An expectation value from energy bounds for a linear rotor in an axial field

(a) A linear rotor has H = L² + V with V = 4 cos²θ, in units of its rotational constant. E₀ is its lowest energy. Enclose ⟨cos²θ⟩₀, the average in the eigenstate of energy E₀.
(b) As in (a), with V = 6 cos²θ.

Bounds are rounded outwards (lower ones down, upper ones up). Gaps and percentages come from the rounded numbers as printed.

(a) The ground state has no node, so work among functions of θ alone. Here ∇²ψ = ψ″ + ψ′ cot θ, with weight sin θ. With c = cos θ ∈ [−1, 1], V = 4c².

If H + λO ≥ e, then E₀ + λ⟨O⟩₀ ≥ e. With an upper bound on E₀, each sign of λ bounds ⟨O⟩₀ from one side. Here O = c². Take ψ = 1 − 17c²/30 + c⁴/10, so that ψ′ = (17c/15 − 2c³/5) sin θ. Averaging over the normalized measure, ⟨cⁿ⁺²⟩/⟨cⁿ⟩ = (n + 1)/(n + 3) and odd moments vanish, so ⟨c²⟩ = 1/3, ⟨c⁴⟩ = 1/5, ⟨c⁶⟩ = 1/7, ⟨c⁸⟩ = 1/9 and ⟨c¹⁰⟩ = 1/11. Then
  norm = ⟨c⁸/100 − 17c⁶/150 + 469c⁴/900 − 17c²/15 + 1⟩ = 1/900 − 17/1050 + 469/4500 − 17/45 + 1 = 5602/7875
  kinetic = ⟨−4c⁸/25 + 16c⁶/15 − 493c⁴/225 + 289c²/225⟩ = −4/225 + 16/105 − 493/1125 + 289/675 = 2942/23625
  potential = ⟨c¹⁰/25 − 34c⁸/75 + 469c⁶/225 − 68c⁴/15 + 4c²⟩ = 1/275 − 34/675 + 67/225 − 68/75 + 4/3 = 5032/7425
and E₀ ≤ (2942/23625 + 5032/7425)/(5602/7875) = 34747/30811 < 1.1278. That decimal is used below.

For real W(θ), integrating ‖ψ′ + Wψ‖² by parts gives H = A†A + U, with A = d/dθ + W and U = V + div W − W², where div W = W′ + W cot θ. As A†A ≥ 0, H ≥ inf U, and a number lies under U if the difference can be written with no negative term.

With λ = 2, V becomes 6c². For W = (−2c³/5 − 31c/20) sin θ,
  div W = −2c⁴ − 69c²/20 + 31/20 and W² = −4c⁸/25 − 27c⁶/25 − 93c⁴/80 + 961c²/400
  U = 4c⁸/25 + 27c⁶/25 − 67c⁴/80 + 59c²/400 + 31/20
  U − 2471/1600 = (c² − 3/8)²(4c⁴/25 + 6c²/5 + 1/25) + 7c²/800 ≥ 0
so H + 2O ≥ 2471/1600 > 1.544. Hence ⟨O⟩₀ ≥ (2471/1600 − 1.1278)/2 = 16663/80000 > 0.208.

With λ = −1/2, V becomes 7c²/2. For W = (−19c³/100 − c) sin θ,
  div W = −19c⁴/20 − 243c²/100 + 1 and W² = −361c⁸/10000 − 3439c⁶/10000 − 31c⁴/50 + c²
  U = 361c⁸/10000 + 3439c⁶/10000 − 33c⁴/100 + 7c²/100 + 1
  U − 249/250 = c²(c² − 1/2)²(361c²/10000 + 19/50) + (5/128)(c² − 8/25)² + 153c⁴/80000 ≥ 0
so H − (1/2)O ≥ 249/250 = 0.996. Hence ⟨O⟩₀ ≤ (249/250 − 1.1278)/(−1/2) = 659/2500 < 0.264.

So 0.208 ≤ ⟨cos²θ⟩₀ ≤ 0.264, a gap of 22% of the observable's standard deviation (0.254). Numerically (uncertified) ⟨cos²θ⟩₀ ≈ 0.2383. On the same scale the lower bound misses it by 12%, and the upper by 10%.

(b) With c = cos θ ∈ [−1, 1], V = 6c².

Take ψ = 1 − 3c²/4 + 3c⁴/20, so that ψ′ = (3c/2 − 3c³/5) sin θ. Averaging over the normalized measure, ⟨cⁿ⁺²⟩/⟨cⁿ⟩ = (n + 1)/(n + 3) and odd moments vanish, so ⟨c²⟩ = 1/3, ⟨c⁴⟩ = 1/5, ⟨c⁶⟩ = 1/7, ⟨c⁸⟩ = 1/9 and ⟨c¹⁰⟩ = 1/11. Then
  norm = ⟨9c⁸/400 − 9c⁶/40 + 69c⁴/80 − 3c²/2 + 1⟩ = 1/400 − 9/280 + 69/400 − 1/2 + 1 = 9/14
  kinetic = ⟨−9c⁸/25 + 54c⁶/25 − 81c⁴/20 + 9c²/4⟩ = −1/25 + 54/175 − 81/100 + 3/4 = 73/350
  potential = ⟨27c¹⁰/200 − 27c⁸/20 + 207c⁶/40 − 9c⁴ + 6c²⟩ = 27/2200 − 3/20 + 207/280 − 9/5 + 2 = 1543/1925
and E₀ ≤ (73/350 + 1543/1925)/(9/14) = 3889/2475 < 1.5714. That decimal is used below.

With λ = 2, V becomes 8c². For W = (−13c³/20 − 77c/40) sin θ,
  div W = −13c⁴/4 − 153c²/40 + 77/40 and W² = −169c⁸/400 − 52c⁶/25 − 77c⁴/64 + 5929c²/1600
  U = 169c⁸/400 + 52c⁶/25 − 131c⁴/64 + 751c²/1600 + 77/40
  U − 77/40 = c²(c² − 1/2)²(169c²/400 + 1043/1200) + (49/30)c²(c² − 11/28)² ≥ 0
so H + 2O ≥ 77/40 = 1.925. Hence ⟨O⟩₀ ≥ (77/40 − 1.5714)/2 = 221/1250 > 0.176.

With λ = −2, V becomes 4c². For W = −(7c/6) sin θ,
  div W = 7/6 − 7c²/2 and W² = 49c²/36 − 49c⁴/36
  U = 49c⁴/36 − 31c²/36 + 7/6
  U − 41/40 = 49c⁴/36 − 31c²/36 + 17/120 = (49/36)(c² − 31/98)² + 193/35280 ≥ 0
so H − 2O ≥ 41/40 = 1.025. Hence ⟨O⟩₀ ≤ (41/40 − 1.5714)/(−2) = 683/2500 < 0.274.

So 0.176 ≤ ⟨cos²θ⟩₀ ≤ 0.274, a gap of 42% of the observable's standard deviation (0.233). Numerically (uncertified) ⟨cos²θ⟩₀ ≈ 0.2066. On the same scale the lower bound misses it by 13%, and the upper by 29%.